A wire network of nine cells at flux 3/10 per square

1 2 · ·
3 4 5 ·
6 7 5 ·
8 7 5 9

Equal digits mark the unit squares of one cell, and thin wires follow the cells' outlines. With f = 3/10 flux quanta per square, bound the lowest eigenvalue λ of (−i d/ds − a)², where a is the vector potential along a wire and junctions are Kirchhoff. In a superconductor, λ sets the Little–Parks shift of Tc.

Bounds are rounded outwards (lower ones down, upper ones up). Percentages come from the printed bounds.

From the picture's lower left corner, the junctions are at A(1, 4), B(0, 3), C(1, 3), D(2, 3), E(0, 2), F(1, 2), G(2, 2), H(0, 1), I(1, 1), J(3, 1), K(1, 0), L(2, 0), M(3, 0). A ring of length P whose flux is δ from an integer costs at least (2πδ/P)². Share out each wire's kinetic energy among rings:

cells enclosed | wires | P | flux | level | share | share×level ≥
1 | AB AC BC | 4 | 3/10 | 9π²/400 | 1/5 | 0.0444
2 | AC AD CD | 4 | 3/10 | 9π²/400 | 3/10 | 0.0666
3 | BC BE CF EF | 4 | 3/10 | 9π²/400 | 1/10 | 0.0222
6 | EF EH FI HI | 4 | 3/10 | 9π²/400 | 1/10 | 0.0222
8 | HI HK IK | 4 | 3/10 | 9π²/400 | 1/5 | 0.0444
9 | JM JM′ | 4 | 3/10 | 9π²/400 | 3/10 | 0.0666
1, 3 | AB AC BE CF EF | 6 | 3/5 | 4π²/225 | 1/5 | 0.0350
5, 7 | DG DJ FG FI IK JM KL LM | 10 | 3/2 | π²/100 | 1/2 | 0.0493
6, 8 | EF EH FI HK IK | 6 | 3/5 | 4π²/225 | 1/10 | 0.0175
2, 4, 5 | AC AD CF DJ FG GL JM LM | 12 | 3/2 | π²/144 | 1/5 | 0.0137
4, 5, 9 | CD CF DJ FG GL JM′ LM | 12 | 3/2 | π²/144 | 1/5 | 0.0137
3, 4, 6, 7 | BC BE CD DG EH GL HI IK KL | 10 | 3/2 | π²/100 | 1/5 | 0.0197
4, 6, 7, 8 | CD CF DG EF EH GL HK KL | 10 | 3/2 | π²/100 | 3/10 | 0.0296
1, 2, 3, 4, 5, 9 | AB AD BE DJ EF FG GL JM′ LM | 16 | 12/5 | π²/400 | 1/10 | 0.0024

No wire's shares may exceed 1 in all, and each wire collects share×level from every ring through it. The phase θ is for later.

wire | cells beside it | ℓ | θ = 2πf∫x dy | share used | cost per probability
AB | 1 | 2 | 0 | 1/2 | 0.0444 + 0.0350 + 0.0024 = 0.0818
AC | 1, 2 | 1 | −3π/5 | 9/10 | 0.0444 + 0.0666 + 0.0350 + 0.0137 = 0.1597
AD | 2 | 2 | −6π/5 | 3/5 | 0.0666 + 0.0137 + 0.0024 = 0.0827
BC | 1, 3 | 1 | 0 | 1/2 | 0.0444 + 0.0222 + 0.0197 = 0.0863
BE | 3 | 1 | 0 | 3/5 | 0.0222 + 0.0350 + 0.0197 + 0.0024 = 0.0793
CD | 2, 4 | 1 | 0 | 1 | 0.0666 + 0.0137 + 0.0197 + 0.0296 = 0.1296
CF | 3, 4 | 1 | −3π/5 | 1 | 0.0222 + 0.0350 + 0.0137 + 0.0137 + 0.0296 = 0.1142
DG | 4, 5 | 1 | −6π/5 | 1 | 0.0493 + 0.0197 + 0.0296 = 0.0986
DJ | 5 | 3 | −18π/5 | 1 | 0.0493 + 0.0137 + 0.0137 + 0.0024 = 0.0791
EF | 3, 6 | 1 | 0 | 9/10 | 0.0222 + 0.0222 + 0.0350 + 0.0175 + 0.0296 + 0.0024 = 0.1289
EH | 6 | 1 | 0 | 7/10 | 0.0222 + 0.0175 + 0.0197 + 0.0296 = 0.0890
FG | 4, 7 | 1 | 0 | 1 | 0.0493 + 0.0137 + 0.0137 + 0.0024 = 0.0791
FI | 6, 7 | 1 | −3π/5 | 7/10 | 0.0222 + 0.0493 + 0.0175 = 0.0890
GL | 5, 7 | 2 | −12π/5 | 1 | 0.0137 + 0.0137 + 0.0197 + 0.0296 + 0.0024 = 0.0791
HI | 6, 8 | 1 | 0 | 1/2 | 0.0222 + 0.0444 + 0.0197 = 0.0863
HK | 8 | 2 | 0 | 3/5 | 0.0444 + 0.0175 + 0.0296 = 0.0915
IK | 7, 8 | 1 | −3π/5 | 1 | 0.0444 + 0.0493 + 0.0175 + 0.0197 = 0.1309
JM | 5, 9 | 1 | −9π/5 | 1 | 0.0666 + 0.0493 + 0.0137 = 0.1296
JM′ | 9 | 3 | −12π/5 | 3/5 | 0.0666 + 0.0137 + 0.0024 = 0.0827
KL | 7 | 1 | 0 | 1 | 0.0493 + 0.0197 + 0.0296 = 0.0986
LM | 5 | 1 | 0 | 1 | 0.0493 + 0.0137 + 0.0137 + 0.0024 = 0.0791

The cheapest wire bounds the whole, so λ ≥ 0.0791, set by DJ, FG, GL and LM. From above, London's trial state has constant modulus. If its phase winds (0, 0, 1, 0, 1, 0, 1, 0, 0) times around the cells, its loop currents 2πj obey Kirchhoff's equations, with lengths as resistances and winding − flux as the source:

4j₁ − j₂ − j₃ = −3/10
−j₁ + 4j₂ − j₄ = −3/10
−j₁ + 4j₃ − j₄ − j₆ = 1 − 3/10
−j₂ − j₃ + 4j₄ − j₅ − j₇ = −3/10
−j₄ + 8j₅ − 2j₇ − j₉ = 1 − 9/10
−j₃ + 4j₆ − j₇ − j₈ = −3/10
−j₄ − 2j₅ − j₆ + 6j₇ − j₈ = 1 − 3/5
−j₆ − j₇ + 4j₈ = −3/10
−j₅ + 4j₉ = −3/10

Thus j ≈ (−0.0694, −0.1071, 0.1296, −0.0590, 0.0050, −0.0533, 0.0364, −0.0792, −0.0737), and Σj×(right side) ≈ 0.2383. Times 4π², over the total length 29, this gives λ ≤ 0.3245. The windings (1, 0, 0, 0, 1, 0, 1, 0, 0) give the next-lowest value, 0.3735.

Solving on each wire gives an exact count. The levels below k² number Σ⌊kℓ/π⌋ plus the negative pivots of the Hermitian matrix with diagonal Σ cot kℓ and off-diagonals −Σexp(iθ)/sin kℓ.

Here every kℓ is below π, so only the pivots count.

k | pivots, A to M | count
0.4398 | 3.78, 4.63, 5.96, 4.16, 4.96, 6.55, 3.09, 3.79, 4.09, 2.27, 3.55, 2.96, 0.00014 | 0
0.4399 | 3.78, 4.63, 5.96, 4.16, 4.96, 6.55, 3.09, 3.79, 4.09, 2.27, 3.55, 2.96, −0.0023 | 1

The count gives 0.193424 ≤ λ ≤ 0.193513. The rings reach 41% of that upper bound, and London's exceeds it by 68%.

The three methods at this and other fields:

flux f | rings' bound, best shares | λ | London's bound | windings
1/12 | 0.0412 | 0.0914 to 0.0915 | 0.0978 | (0, 0, 0, 0, 0, 0, 0, 0, 0)
1/6 | 0.0629 | 0.142 to 0.143 | 0.219 | (0, 0, 0, 0, 0, 0, 1, 0, 0)
1/4 | 0.0779 | 0.173 to 0.174 | 0.297 | (0, 0, 0, 0, 1, 0, 1, 0, 0)
3/10 | 0.0826 | 0.193424 to 0.193513 | 0.325 | (0, 0, 1, 0, 1, 0, 1, 0, 0)
1/3 | 0.0438 | 0.215 to 0.216 | 0.361 | (0, 0, 1, 0, 1, 0, 1, 0, 0)
5/12 | 0.0733 | 0.287 to 0.288 | 0.461 | (0, 1, 1, 0, 1, 0, 1, 1, 0)
1/2 | 0.121 | 0.317 to 0.318 | 0.446 | (0, 1, 1, 0, 2, 0, 1, 1, 0)